Two-sided bounds on the π ionization energies of quinazoline

Quinazoline, C₈H₆N₂, has the SMILES c1ccc2ncncc2c1, whose order numbers its heavy atoms. It is held planar, with these (y, z) in Å: C1 (0.60, −2.14), C2 (−0.82, −2.10), C3 (−1.50, −0.90), C4 (−0.78, 0.32), N5 (−1.45, 1.51), C6 (−0.71, 2.60), N7 (0.65, 2.69), C8 (1.30, 1.54), C9 (0.65, 0.28), C10 (1.33, −0.97). Hydrogens lie on the outer bisectors, with C–H = 1.09 Å. Ĥ is the Coulomb Hamiltonian of 8 of its 10 valence π electrons (60 electrons in all are frozen) in 8 orbitals: π₂² π₃² π₄² π₅² of Hartree–Fock (RHF) in 6-31G, and the lowest 4 of the 5 virtual π combinations closest to the STO-3G space. Its rounded integrals define a finite-basis problem, not the continuum one. Energies are in eV, with totals counted from E(RHF) = −415.163 Eh. The Fock levels are π₂ −13.43, π₃ −12.04 (28% on N5), π₄ −9.78, π₅ −8.89 (24% on C3), π₆ 3.44 (27% on C8), π₇ 4.72 (23% on C6), π₈ 6.94 and π₉ 9.06. Percentages are uncertified weights of orbitals on atoms and, below, of vectors in excitations i → a of the RHF determinant (only the largest are listed).

ψ is the lowest of 1764 ¹A′ states (in Cs). Bound the vertical ionization energies I₁ ≤ I₂ ≤ …, counted within each symmetry, to ²A″ states of C₈H₆N₂⁺ in the same orbitals, with trial spaces of up to n + 1 holes and n particles (1h, 2h1p, …) and sharp floors under higher levels. Bounds are rounded outwards. Widths are taken from the printed bounds; other table entries, intermediate steps and diagnostics use unrounded values.

As exceptions, the intervals for I + ε and comparisons between bounds come from the printed numbers. In the tables, the Ritz value θ₁ is an upper bound, and so is rounded up.

A converged Temple bound fixes ψ's energy at −2.1527. Counted from there, Ritz values θ_j are upper bounds on I_j. Let W be the Gram matrix of their residuals, with W₁₁ = σ₁². Let β_m be level m + 1, rounded down after an untimed diagonalization and proved by a Cholesky factorization, so that I_(m+1) ≥ β_m. If θ_m < β_m, the eigenvalues of the m×m matrix θ_j δ_jk − W_jk/√((β_m − θ_j)(β_m − θ_k)) are lower bounds on I₁ to I_m (Lehmann; Temple for m = 1).

²A″ has 2352 states, beginning with 89% π₅ hole, 88% π₄ hole, 83% π₃ hole and 73% π₂ hole, and β₁ = 9.79, β₂ = 11.81 and β₃ = 12.51. The bare π₅ hole has θ = 8.889 + 2.153, and 23% of its variance is from 2h1p terms; its largest part is 6.1% π₃ π₄ π₅ → π₇ π₈. At 3h2p, θ₁ = 9.130, θ₂ = 9.925, W₁₁ = 4.487, W₂₂ = 4.658 and |W₁₂| = 0.2219. Temple gives I₁ ≥ 9.130 − 4.487/(9.79 − 9.130) ≈ 2.33. For m = 2 the diagonal is 9.130 − 4.487/2.680 = 7.46 and 9.925 − 4.658/1.885 = 7.45, and the coupling 0.2219/√(2.680×1.885) = 0.0987, so I₁ ≥ 7.35 and I₂ ≥ 7.55.
space | size | ms | θ₁ | σ₁ | I₁ ≥ (m = 1) | I₁ ≥ (m = 2) | I₁ ≥ (m = 3) | I₂ without β₁ | I₃ without β₂
1h | 4 | 25 | 11.05 | 6.40 | – | – | – | ≤ 11.93 | ≤ 14.20
2h1p | 68 | 23 | 10.37 | 5.44 | – | −48.71 | – | [−10.09, 11.29] | ≤ 13.36
3h2p | 412 | 56 | 9.13 | 2.12 | 2.33 | 7.35 | 1.91 | [7.80, 9.93] | [8.14, 11.99]
4h3p | 1176 | 320 | 9.06 | 1.39 | 6.42 | 8.34 | 8.01 | [8.67, 9.86] | [8.99, 11.88]
5h4p | 1940 | 1500 | 9.008 | 0.321 | 8.876 | 8.971 | 8.978 | [9.755, 9.796] | [11.62, 11.82]
6h5p | 2284 | 2800 | 9.0063 | 0.153 | 8.9764 | 8.9979 | 8.9996 | [9.782, 9.795] | [11.760, 11.815]
At 6h5p, m = 3 is 4.5 times as tight as Temple.

The best bounds, including those from β, compare with Koopmans' theorem (ε is the Fock level, as rounded) as follows, for the distinct tabulated levels enclosed to within 2 eV:
state | largest part | I | width/I | Koopmans' −ε | I + ε
1 ²A″ | 89% π₅ hole | [8.9996, 9.0063] | 0.074% | 8.89 | [0.1096, 0.1163]
2 ²A″ | 88% π₄ hole | [9.79, 9.795] | 0.051% | 9.78 | [0.010, 0.015]
3 ²A″ | 83% π₃ hole | [11.81, 11.815] | 0.042% | 12.04 | [−0.230, −0.225]